5 + 7 unequal charges on the sphere S² with the long-range repulsion −r

12 classical particles lie on the unit sphere in ℝ³: 5 of kind A with charge q = 1 and 7 of kind B with charge q = 2. A pair at chord distance r has the energy qq′ times −r. Enclose the lowest total energy E₀.

Bounds are rounded outwards (lower ones down, upper ones up). Unless stated otherwise, gaps come from the printed bounds.

With t = x·y = 1 − r²/2, two unit charges have f(t) = −(2 − 2t)^(1/2). The zonal polynomials of S² are P₁ = t, P₂ = (3t² − 1)/2, P₃ = (5t³ − 3t)/2, P₄ = (35t⁴ − 30t² + 3)/8, … By the addition theorem, Σ_ij z_i z_j P_k(t_ij) ≥ 0 for any weights z.

First take z = q. Then any h = Σ c_k P_k ≤ f with c₁, c₂, … ≥ 0 gives E₀ ≥ [361c₀ − 33h(1)]/2, as Σq = 19 and Σq² = 33. That is the Delsarte–Yudin problem for M = 361/33 ≈ 10.939 equal particles. If their low multipoles vanished, a particle's partners would have Σ t^j = M⟨t^j⟩ − 1, with the uniform average ⟨t^j⟩, that is −1, 2.6465, −1, 1.1879, −1, … The best h of degree m touches f at the nodes t of their Gauss or Radau rule, with weights w, and proves 16.5 Σ w f. The table uses the unrounded t and w.
m | t (w) | f(t) | lower bound
1 | −0.101 (9.94) | −1.484 | −243.32
2 | −1 (2.39), 0.184 (7.55) | −2.000, −1.277 | −237.99
3 | −0.652 (4.54), 0.364 (5.4) | −1.818, −1.128 | −236.703
4 | −1 (0.8), −0.492 (4.35), 0.406 (4.79) | −2.000, −1.728, −1.090 | −236.560

A single h touches f at the same t for all pairs, whatever their charges. Instead give pairs of the kinds a and b their own h_ab = c_ab + Σ G_k[a, b] P_k ≤ f. If the matrices G_k are positive semidefinite, each multipole term T_k = ½ Σ_ij q_i q_j G_k[a_i, a_j] P_k(t_ij) is nonnegative, and E is a constant plus Σ_pairs qq′(f − h_ab) + Σ T_k. A certificate of degree 4, checked in interval arithmetic, is
h_AA = −1.341938 + 0.78196 P₁ + 0.16289 P₂ + 0.05788 P₃ + 0.01888 P₄
h_AB = −1.344515 + 0.77074 P₁ + 0.14928 P₂ + 0.04419 P₃ + 0.01016 P₄
h_BB = −1.348574 + 0.75969 P₁ + 0.13681 P₂ + 0.03402 P₃ + 0.00547 P₄
The G_k pass an exact positivity test, with determinants 7.0×10⁻⁶, 4.6×10⁻⁷, 1.6×10⁻⁵, 4.8×10⁻⁸. The constant is qq′c_ab for each pair, less ½q² Σ_k G_k[a, a] for each particle:
E₀ ≥ 10 × (−1.341938) + 70 × (−1.344515) + 84 × (−1.348574) − 2.5 × 1.02161 − 14 × 0.93599 = −236.473531.

Semidefinite programs give the best certificates. The middle columns are the dual optimum's nearest shell with at least 0.05 partners, as t (partners), and are uncertified.
degree | A around A | A around B | B around B | lower bound | seconds
1 | −0.009 (4) | −0.071 (5) | −0.136 (6) | −243.28 | 0.05
2 | 0.319 (3.71) | 0.227 (3.51) | 0.128 (4.74) | −237.95 | 0.07
4 | 0.649 (2.54) | 0.466 (1.85) | 0.298 (3.58) | −236.4731 | 0.1
5 | 0.665 (2.28) | 0.475 (1.84) | 0.294 (3.6) | −236.4621 | 0.2
9 | 0.655 (2.59) | 0.483 (1.61) | 0.31 (3.56) | −236.4485 | 0.3
16 | 0.656 (2.67) | 0.483 (1.56) | 0.31 (3.58) | −236.4483 | 0.5

The best of 800 numerical descents (point group Cs) has its nearest pairs in these ranges (up to four in a row).
pairs | t (partners) | energy of all such pairs
A around A | 0.68 to 0.62 (2), 0.07 (0.4), 0.01 (0.4), −0.56 (0.8) | −12.4478
A around B | 0.56 to 0.47 (1.57), 0.35 (0.29), −0.11 to −0.19 (0.86), −0.3 (0.29) | −101.1911
B around B | 0.34 to 0.29 (3.14), 0.1 (0.29), −0.47 (0.57), −0.54 (0.29) | −122.7892
So −236.4483 ≤ E₀ ≤ −236.4281. Relative to the correlation energy (the 17.76 saved over random positions), the gap is 0.74% with a single h of degree 4, and with matrices 39% at degree 1, 8.6% at 2, 0.25% at 4, 0.19% at 5, 0.11% at 9 and 0.11% at 16.

From unrounded values, the last gap comes from f − h on AB pairs (27%), T₆ (15%), f − h on BB pairs (14%), T₅ (13%) and other terms, each no larger (31% in all). In the degree-16 certificate, the top eigenvectors of G₁, G₂, …, times the charges, weight a B 1.96, 1.78, 1.43, 0.87 times as much as an A, against the charge ratio 2.